The best shape of cluster for the spinless t–V model on the square lattice at n = 1/2

Spinless fermions move on an infinite two-dimensional lattice. The bond vectors, in the lattice basis, are (1,0), (0,1). Each site has four bonds.

  H = Σ_bonds [−t T_ij + V q_i q_j],

with T_ij = c†_i c_j + h.c. and q_i = n_i − ½. Here t = 1 and V = 2. There are n = 1/2 fermions per site, and e is the ground-state energy per site.

Which of these clusters of six sites gives the highest lower bound on e? Sites are named by position, so 10 is the site at (1,0).
  (a) 00 01 02 10 12 20
  (b) 00 01 02 11 20 21
  (c) 02 10 11 12 13 21
  (d) 02 10 11 12 13 22
  (e) 01 02 10 11 21 22
  (f) 00 01 02 10 11 20
  (g) 00 01 02 10 11 21
  (h) 01 02 10 11 12 21
  (i) 00 01 02 10 11 12

Bounds are rounded outwards (lower ones down, upper ones up), and a tiny safety margin can shift even round values. Gaps come from the printed numbers.

Averaging a ground state over the lattice's symmetries keeps its energy and gives equivalent terms equal means. So if a cluster operator h has the same total coefficient, for each type of term, as one cell of H, then e = ⟨h⟩, which is at least the lowest level λ of h over all sectors of particle number. Particle–hole symmetry makes a chemical potential unnecessary. A cluster's means refer to the lowest state of h, or to a mixture if there are several. A cell has two bonds, so with the sites numbered as listed, equal weights are:
cluster | bonds | shape | weight of a bond | of a site
(a) | 12 14 23 35 46 | path | 2/5 | 1/6
(b) | 12 23 24 46 56 | tree | 2/5 | 1/6
(c) | 14 23 34 36 45 | tree | 2/5 | 1/6
(d) | 14 23 34 45 46 | tree | 2/5 | 1/6
(e) | 12 14 34 45 56 | tree | 2/5 | 1/6
(f) | 12 14 23 25 45 46 | 4-ring, two dangling sites | 1/3 | 1/6
(g) | 12 14 23 25 45 56 | 4-ring, two dangling sites | 1/3 | 1/6
(h) | 12 14 25 34 45 46 | 4-ring, two dangling sites | 1/3 | 1/6
(i) | 12 14 23 25 36 45 56 | two 4-rings | 2/7 | 1/6

Upper bounds come from trial states. Uncorrelated sites, filled at random, have energy 0. A Hartree–Fock state in a doubled cell (densities that differ by up to 0.84 on equivalent sites) gives e ≤ −1.2891. Separate strips holding 9/10 of the bonds, in matrix-product states of bond dimension 50, give e ≤ −1.1966. A gap is the distance from a lower bound to −1.2891, relative to the energy 1.2891 gained over the uncorrelated sites.

N lists the particle numbers in one optimal mixture, with uncertified probabilities.
cluster | equal weights | optimized weights | gap | N | seconds
(a) | −1.9949 | −1.8686 | 45% | 3 | <0.1
(b) | −1.7499 | −1.6427 | 27% | 1 (0.01), 2 (0.46), 3 (0.06), 4 (0.46), 5 (0.01) | <0.1
(c) | −1.6917 | −1.6122 | 25% | 3 | <0.1
(d) | −1.6737 | −1.4813 | 15% | 1 (0.06), 2 (0.44), 4 (0.44), 5 (0.06) | <0.1
(e) | −1.9788 | −1.6405 | 27% | 1 (0.05), 3 (0.90), 5 (0.05) | <0.1
(f) | −1.5756 | −1.5124 | 17% | 2 (0.446), 3 (0.108), 4 (0.446) | <0.1
(g) | −1.7251 | −1.5396 | 19% | 3 | <0.1
(h) | −1.5452 | −1.4517 | 13% | 2 (0.50), 4 (0.50) | <0.1
(i) | −1.6060 | −1.4913 | 16% | 3 | <0.1

Cluster (h) is best either way. More bonds do not settle it: (i) has 7, against 6 in (h). Reweighting helps (e) most, by 0.3383.

The weights of (a) round to
  h = −0.67 T_12 − (T_14 + T_23)/2 − 0.33(T_35 + T_46)/2 + 1.33 q_1 q_2 + 2(q_1 q_4 + q_2 q_3)/2 + 0.67(q_3 q_5 + q_4 q_6)/2.
With 0, 1, 2, … fermions the lowest levels are about 1.00, −1.02, −1.76, −1.869, −1.76, −1.02, 1.00. The proved minimum gives e ≥ −1.8686.

The weights of (d) round to
  h = −1.54(T_14 + T_45 + T_46)/3 − 0.11 T_23 − 0.35 T_34 + 1.93(q_1 q_4 + q_4 q_5 + q_4 q_6)/3 − 0.06 q_2 q_3 + 2.13 q_3 q_4.
The levels are about 1.00, −1.481, −1.481, −1.37, −1.481, −1.481, 1.00. The proved minimum gives e ≥ −1.4813.

For (h), h is the sum over rows of the coefficient times the average of the operators.
operators | equal share | mean at equal shares (uncertified) | optimized coefficient, rounded
T_ij, total −2:
  T_12, T_25 | 1/3 | 0.56 | −0.3
  T_14, T_45 | 1/3 | 0.25 | −0.7
  T_34, T_46 | 1/3 | 0.49 | −1
q_i q_j, total 4:
  q_1 q_2, q_2 q_5 | 1/3 | −0.18 | −0.14
  q_1 q_4, q_4 q_5 | 1/3 | −0.13 | 3.72
  q_3 q_4, q_4 q_6 | 1/3 | −0.19 | 0.42
The levels are about 1.00, −1.444, −1.452, −1.39, −1.452, −1.444, 1.00. The proved minimum gives e ≥ −1.4517. Equal weights let ⟨T_12⟩ exceed ⟨T_14⟩ by 0.31, and the optimum brings both to about 0.39.

The gap 0.1626 of (h) splits among the terms of H by the difference of their uncertified means:
term | coefficient per site | mean in the bound | in the best trial state | part of the gap
T_ij | −2 | 0.39351 | 0.25627 | 0.2745
q_i q_j | 4 | −0.16615 | −0.19414 | −0.1120
These approximate parts add up to 0.1625.

Two shapes can share H, each adding its own λ. Pairing (h) with (a), (b), (c), (d), (e), (f), (g) or (i) gains nothing at this precision.

Result: −1.4517 ≤ e ≤ −1.2891, a gap of 13%. The lower bound comes from cluster (h), as worked above.

With V set to zero, the optimized bounds become (a) −1.3334, (b) −1.1548, (c) −1.1548, (d) −1.0001, (e) −1.1548, (f) −1.0001, (g) −1.0001, (h) −1.0001 and (i) −1.0001, so now (d), (f), (g), (h) and (i) tie for best.